Frustrating spins 1/2 and 1 on a doubly bridged pair of tetrahedra

Sites 1, 2, 7, 8 have spin s = 1/2; sites 3, 4, 5, 6 have spin s = 1. H = Σ J Sᵢ·Sⱼ over 14 bonds:
J = 2 on 3–6, 4–5
J = 1 on 1–4, 2–4, 3–4, 5–6, 6–7, 6–8
J = x on 1–2, 1–3, 2–3, 5–7, 5–8, 7–8
As x rises from 0, bound the first point x* at which the ground state's total spin changes.

Bounds are rounded outwards (lower ones down, upper ones up), and the intercepts and slopes of the states' lines are rounded up. Percentages come from the printed bounds.

Write H = A + xB. For x ≤ 0, Lieb–Mattis applies to the sublattices {1,2,3,5,7,8} and {4,6}, of spins 4×1/2 + 2×1 = 4 and 2×1 = 2, so S = 2. Let E be the lowest energy with S = 2, and F that of the other 6 sectors. Certified diagonalization (<0.1 s) gives, at x = 0:
S | multiplets | energy ≥ | slope ⟨B⟩ ≤
0 | 30 | −9.640 | −0.145
1 | 72 | −10.166 | 0.955
2 | 76 | −10.768 | 2.169
3 | 52 | −7.943 | 2.059
4 | 24 | −3.974 | 2.073
5 | 7 | 1.354 | 2.256
The one sector left out has energy ≥ 7.999.

Split B into solvable pieces, with S(…) summing spins:
  0.5 S(1,2,3)² ≥ 0; likewise S(5,7,8)²
Subtract the squares' s(s+1) terms, 2×0.75 + 1×2 = 3.5. So B ≥ −3.5. By Weyl, F ≥ −10.166 − 3.5x while E's state at x = 0 gives E ≤ −10.767 + 2.169x, so x* ≥ 0.601/5.669 ≥ 0.106.

E and F are concave, so they lie above their chords and below their states' lines ⟨A⟩ + x⟨B⟩. The spin holds while one of E's lines is under F's chords, and has changed once one of F's lines is under E's chords. A coarse scan first finds the spin changed at x = 0.5, so start there.
x = 0.5: E ≥ −9.742 with line −10.68 + 1.879x, and F ≥ −10.042 (S = 0) with line −9.291 − 1.499x.
  −10.68 + 1.879x minus F's chord is −0.514 at 0 and 0.3015 at 0.5, so x* ≥ 0.5×0.514/0.8155 ≥ 0.31.
  −9.291 − 1.499x minus E's chord is 1.477 at 0 and −0.2985 at 0.5, so x* ≤ 0.5×1.477/1.7755 ≤ 0.42.
x = 0.35: E ≥ −10.034 with line −10.735 + 2.006x, and F ≥ −9.905 (S = 1) with line −10.089 + 0.531x.
  [0, 0.35] is safe: at worst, at 0.35, −10.032 < −9.905.
  −10.735 + 2.006x minus F's chord is −0.1279 at 0.35 and 0.31 at 0.5, so x* ≥ 0.35 + 0.15×0.1279/0.4379 ≥ 0.393.
  −9.291 − 1.499x minus E's chord is 0.21835 at 0.35 and −0.2985 at 0.5, so x* ≤ 0.35 + 0.15×0.21835/0.51685 ≤ 0.414.
x = 0.42: E ≥ −9.8949 with line −10.7152 + 1.9536x, and F ≥ −9.9216 (S = 0) with line −9.2915 − 1.4999x.
  −10.7152 + 1.9536x minus F's chord is −0.12644 at 0.35 and 0.026912 at 0.42, so x* ≥ 0.35 + 0.07×0.12644/0.153352 ≥ 0.4077.
  −9.2915 − 1.4999x minus E's chord is 0.217535 at 0.35 and −0.026558 at 0.42, so x* ≤ 0.35 + 0.07×0.217535/0.244093 ≤ 0.4124.
x = 0.41: E ≥ −9.9144 with line −10.7186 + 1.9617x, and F ≥ −9.9066 (S = 0) with line −9.2915 − 1.4999x.
  [0.35, 0.41] is safe: at worst, at 0.41, −9.914 < −9.907.
  −10.7186 + 1.9617x minus F's chord is −0.007703 at 0.41 and 0.026914 at 0.42, so x* ≥ 0.41 + 0.01×0.007703/0.034617 ≥ 0.4122.

So 0.4122 ≤ x* ≤ 0.4124. The width is 0.049% of the lower end, and Weyl's bound reached 26% of that end. To first order in x, S = 0 would cross at (−9.64 + 10.768)/(2.169 + 0.145) ≈ 0.487. Classical spins start to cant near 0.500. Further diagonalization finds a ground state with S = 0 at x = 0.414, 0.5, 1, 1.5, 2, 3, 5 and 10.